Bazley's bounds for two charged anyons with statistics parameter 2/5 in a trap

Two anyons in a plane gain the phase exp(iπα), α = 2/5, on exchange, and their wavefunction vanishes at contact. They have H = ½(p₁² + p₂² + r₁² + r₂²) + V in oscillator units, with V = 2/r at distance r. E is the second level with relative angular momentum −2 + α and an unexcited centre of mass.

Bounds are rounded outwards (lower ones down, upper ones up). Gaps and other percentages come from the printed numbers.

Write the state as f(r) times the free r^(8/5) exp(−r²/4). On f, H = 18/5 + K + V, and means ⟨…⟩ have the weight r^(21/5) exp(−r²/2). Here Krᵏ = k rᵏ − k(k + 16/5) rᵏ⁻², so Kr² = −52/5 + 2r². ⟨Krᵏ⟩ = 0 and ⟨r⟩ = μ = √2 Γ(31/10)/Γ(13/5) ≈ 2.173930 give ⟨r⁻¹⟩ = (5/21)μ, ⟨r²⟩ = 26/5, ⟨r³⟩ = (31/5)μ, ⟨r⁴⟩ = 936/25 and ⟨r⁵⟩ = (1271/25)μ.

K has eigenfunctions f₀ = 1 and f₁ = 1 − (5/26)r², at 0 and 2, and ⟨f₁²⟩ = ⟨1 − (5/13)r² + (25/676)r⁴⟩ = 1 − 2 + 18/13 = 5/13. If P projects on the first n, Schwarz's inequality gives Bazley's V ≥ P(PV⁻¹P)⁻¹P. K plus this smaller operator is an n × n matrix with all other levels untouched, so its levels are lower bounds. V⁻¹ = r/2 needs
⟨f₀|r|f₀⟩ = ⟨r⟩ = μ
⟨f₀|r|f₁⟩ = ⟨r − (5/26)r³⟩ = μ − (31/26)μ = −(5/26)μ
⟨f₁|r|f₁⟩ = ⟨r − (5/13)r³ + (25/676)r⁵⟩ = μ − (31/13)μ + (1271/676)μ = (335/676)μ.
Normalized, V⁻¹ ≈ [[1.087, −0.3371], [−0.3371, 1.401]], which is inverted before rounding.
For n = 2, inverting and adding K gives [[0.9942, 0.2393], [0.2393, 2.7716]], with second eigenvalue 1.8829 + √(0.8887² + 0.2393²) ≈ 2.803 < 4, so E − 18/5 ≥ 2.803.

From above, ⟨1/r − (5/26)r⟩ = (5/21)μ − (5/26)μ = (25/546)μ and ⟨1/r − (5/13)r + (25/676)r³⟩ = (5/21)μ − (5/13)μ + (155/676)μ = (1175/14196)μ give the Ritz matrix [[1.0352, 0.3210], [0.3210, 2.9357]], with second eigenvalue 1.98545 + √(0.95025² + 0.3210²) ≈ 2.988. Here are the bounds on E − 18/5, with gaps relative to V's shift of this level, about 0.900.
n | lower | upper | gap
2 | 2.803 | 2.989 | 21%
3 | 2.868 | 2.911 | 4.8%
4 | 2.884 | 2.904 | 2.2%
8 | 2.8963 | 2.9002 | 0.43%
16 | 2.89898 | 2.89981 | 0.092%
32 | 2.89956 | 2.89975 | 0.021%
The last step divides the gap by 0.092/0.021 ≈ 4.4 ≈ 2^2.1, and 94% of the rest is the lower bound's, measured from the middle of the final enclosure. Even functions miss the cusp f′(0)/f(0) = 10/21. Inner projections and Rayleigh–Ritz on 6 powers of r, odd ones included (20 ms), give 2.8997393671 ≤ E − 18/5 ≤ 2.8997393691. Altogether 6.4997393671 ≤ E ≤ 6.4997393691.